Building a superpotential for a hybrid string potential for charmonium, one function at a time

In the continuum in three dimensions, H = −0.625∇² + V(r), in GeV and GeV⁻¹, for two quarks of mass 1.6, with V(r) = √(1.25 + 0.04r²) + 0.05/r. Bound the lowest level E with ℓ = 2 and with ℓ = 4 by factorizing H. Errors are relative to the kinetic energy.

Bounds are rounded outwards (lower ones down, upper ones up). Errors come from the printed numbers, unless stated otherwise.

For ℓ = 2 and any φ(r), let A = d/dr − 3/r + φ. On reduced radial functions H = 0.625A†A + L, where L = V + 0.625(φ′ + 6φ/r − φ²), so E ≥ inf L (Barta), as A†A ≥ 0. If the solution of Au = 0 has a finite norm and energy, it gives the upper bound ⟨L⟩. Maximizing inf L is a convex problem. Of 32 candidate terms, each step adds the one that does best and can be rounded and proved in interval arithmetic, with near ties going to the shorter formula. A few of the others, picked by rank, are compared with it, using unrounded and uncertified optima. The tables give each step's bounds, L at a few radii, and the time to round and prove the lower bound. Errors are measured from the middle of the node count's interval.

1. Alone, r/(400 + r²) leaves an error of 0.60%. Using r e^(−0.0025r²) instead would make it 1.3 times as large, and using r e^(−0.05r) instead would make it 7.6 times as large. With φ = 60.8r/(400 + r²), L = 0.05/r + √(1.25 + 0.04r²) + 266/(400 + r²) − 2386.4r²/(400 + r²)² ≥ 1.8055, tightest at r ≈ 5.0. Here u = r³ (400 + r²)^(−30.4).
2. Adding r/√(400 + r²) removes 74% of the error. That gain would be 75% as large with r e^(−0.05r), 61% with e^(−0.05r) and under 1% with 1/r. With φ = 42r/(400 + r²) + 0.921r/√(400 + r²), L = 0.05/r + √(1.25 + 0.04r²) + 4.029375/√(400 + r²) + 183.75/(400 + r²) − 0.530150625r²/(400 + r²) − 48.928125r²/(400 + r²)^(3/2) − 1155r²/(400 + r²)² ≥ 1.80688, tightest at r ≈ 3.3 and 6.1. Here u = r³ (400 + r²)⁻²¹ exp(−0.921√(400 + r²)).
3. Adding r e^(−0.0025r²) removes 38% of the error. That gain would be 66% as large with r/√(25 + r²), 14% with √(1 + r) and 1.1% with 1/r. With φ = 121r/(400 + r²) + 0.54r/√(400 + r²) − 0.1781r e^(−0.0025r²), φ′ = −121(20 + r)(r − 20)/(400 + r²)² + 216/(400 + r²)^(3/2) + 0.0008905(r² − 200)e^(−0.0025r²) and L ≥ 1.80707, tightest at r ≈ 3.6 and 6.2.
4. Adding r e^(−0.25r²) removes 43% of the error. That gain would be 46% as large with e^(−r). With φ = 122r/(400 + r²) + 0.51r/√(400 + r²) − 0.17913r e^(−0.0025r²) − 0.0034r e^(−0.25r²), φ′ = −122(20 + r)(r − 20)/(400 + r²)² + 204/(400 + r²)^(3/2) + 0.00089565(r² − 200)e^(−0.0025r²) + 0.0017(r² − 2)e^(−0.25r²) and L ≥ 1.8072, tightest at r ≈ 2.9 and 5.8.
5. Adding r e^(−0.04r²) removes 62% of the error. That gain would be 92% as large with r/√(25 + r²). With φ = 98r/(400 + r²) + 1.04r/√(400 + r²) − 0.14695r e^(−0.0025r²) − 0.00447r e^(−0.25r²) + 0.001606r e^(−0.04r²), φ′ = −98(20 + r)(r − 20)/(400 + r²)² + 416/(400 + r²)^(3/2) + 0.00073475(r² − 200)e^(−0.0025r²) + 0.002235(r² − 2)e^(−0.25r²) + 0.00006424(25 − 2r²)e^(−0.04r²) and L ≥ 1.807309, tightest at r ≈ 2.3, 4.1 and 6.7.

A validated node count gives 1.807375321 < E < 1.807375322, with a kinetic energy near 0.311.
step | lower | error | upper | error | L(2) | L(3.4) | L(4.7) | L(6.2) | L(9) | time
1 | 1.8055 | 0.60% | 1.807417 | 0.013% | 1.8124 | 1.8067 | 1.8056 | 1.8072 | 1.8420 | 30 ms
2 | 1.80688 | 0.16% | 1.8073801 | 0.0015% | 1.81007 | 1.80692 | 1.80719 | 1.80689 | 1.8209 | 60 ms
3 | 1.80707 | 0.098% | 1.80737628 | 0.00031% | 1.81092 | 1.80709 | 1.80722 | 1.80709 | 1.81254 | 0.1 s
4 | 1.8072 | 0.056% | 1.80737630 | 0.00031% | 1.80780 | 1.80721 | 1.80725 | 1.80724 | 1.81361 | 0.2 s
5 | 1.807309 | 0.021% | 1.807375411 | 0.000029% | 1.807460 | 1.807361 | 1.807335 | 1.807331 | 1.80922 | 0.4 s

Refitting without one term multiplies the final unrounded error by 1.8 (r/(400 + r²)), 5.1 (r/√(400 + r²)), 1.6 (r e^(−0.0025r²)), 4.2 (r e^(−0.25r²)) and 2.6 (r e^(−0.04r²)). At step 5 the dual optimum (uncertified), the lowest-energy distribution that these terms can't rule out, puts probabilities 0.07, 0.64 and 0.29 at r ≈ 2.3, 4.2 and 6.7. Its ⟨r⟩ ≈ 4.79 and ⟨V⟩ ≈ 1.50 compare with the true 4.78 and 1.50.

For ℓ = 4, L = V + 0.625(φ′ + 10φ/r − φ²).

1. Alone, r/(400 + r²) leaves an error of 0.88%. Using r e^(−0.0025r²) instead would make it 1.4 times as large, and using r/√(100 + r²) instead would make it 3.2 times as large. With φ = 59.4r/(400 + r²), L = 0.05/r + √(1.25 + 0.04r²) + 408.375/(400 + r²) − 2279.475r²/(400 + r²)² ≥ 2.1532, tightest at r ≈ 6.3. Here u = r⁵ (400 + r²)^(−29.7).
2. Adding r/√(400 + r²) removes 66% of the error. That gain would be 88% as large with r e^(−0.01r²). With φ = 36r/(400 + r²) + 17r/(15√(400 + r²)), L = 0.05/r + √(1.25 + 0.04r²) + 187/(24√(400 + r²)) + 247.5/(400 + r²) − 289r²/(360(400 + r²)) − 1241r²/(24(400 + r²)^(3/2)) − 855r²/(400 + r²)² ≥ 2.1559, tightest at r ≈ 2.9 and 7.0. Here u = r⁵ (400 + r²)⁻¹⁸ exp(−17√(400 + r²)/15).
3. Adding r/√(100 + r²) removes 97% of the error. That gain would be 98% as large with r/(100 + r²). With φ = −41.6r/(400 + r²) + 3.27r/√(400 + r²) + 0.884r/√(100 + r²), φ′ = 41.6(20 + r)(r − 20)/(400 + r²)² + 1308/(400 + r²)^(3/2) + 88.4/(100 + r²)^(3/2) and L ≥ 2.157239, tightest at r ≈ 5.1 and 7.6.

A validated node count gives 2.157275652 < E < 2.157275654, with a kinetic energy near 0.463.
step | lower | error | upper | error | L(3) | L(4.8) | L(6.2) | L(7.7) | L(10) | time
1 | 2.1532 | 0.88% | 2.15748 | 0.044% | 2.1614 | 2.1559 | 2.1533 | 2.1580 | 2.2012 | 30 ms
2 | 2.1559 | 0.30% | 2.157300 | 0.0053% | 2.1560 | 2.1572 | 2.1564 | 2.1566 | 2.1747 | 60 ms
3 | 2.157239 | 0.0079% | 2.157275685 | 6.9×10⁻⁶% | 2.15851 | 2.157244 | 2.157249 | 2.157242 | 2.157281 | 0.2 s

At step 3 the dual optimum (uncertified), the lowest-energy distribution that these terms can't rule out, puts probabilities 0.580, 0.417 and 0.003 at r ≈ 5.10, 7.79 and 12.0. Its ⟨r⟩ ≈ 6.24 and ⟨V⟩ ≈ 1.69 compare with the true 6.24 and 1.69.

These factorizations alone put the excitation energy between 0.34986 and 0.34997.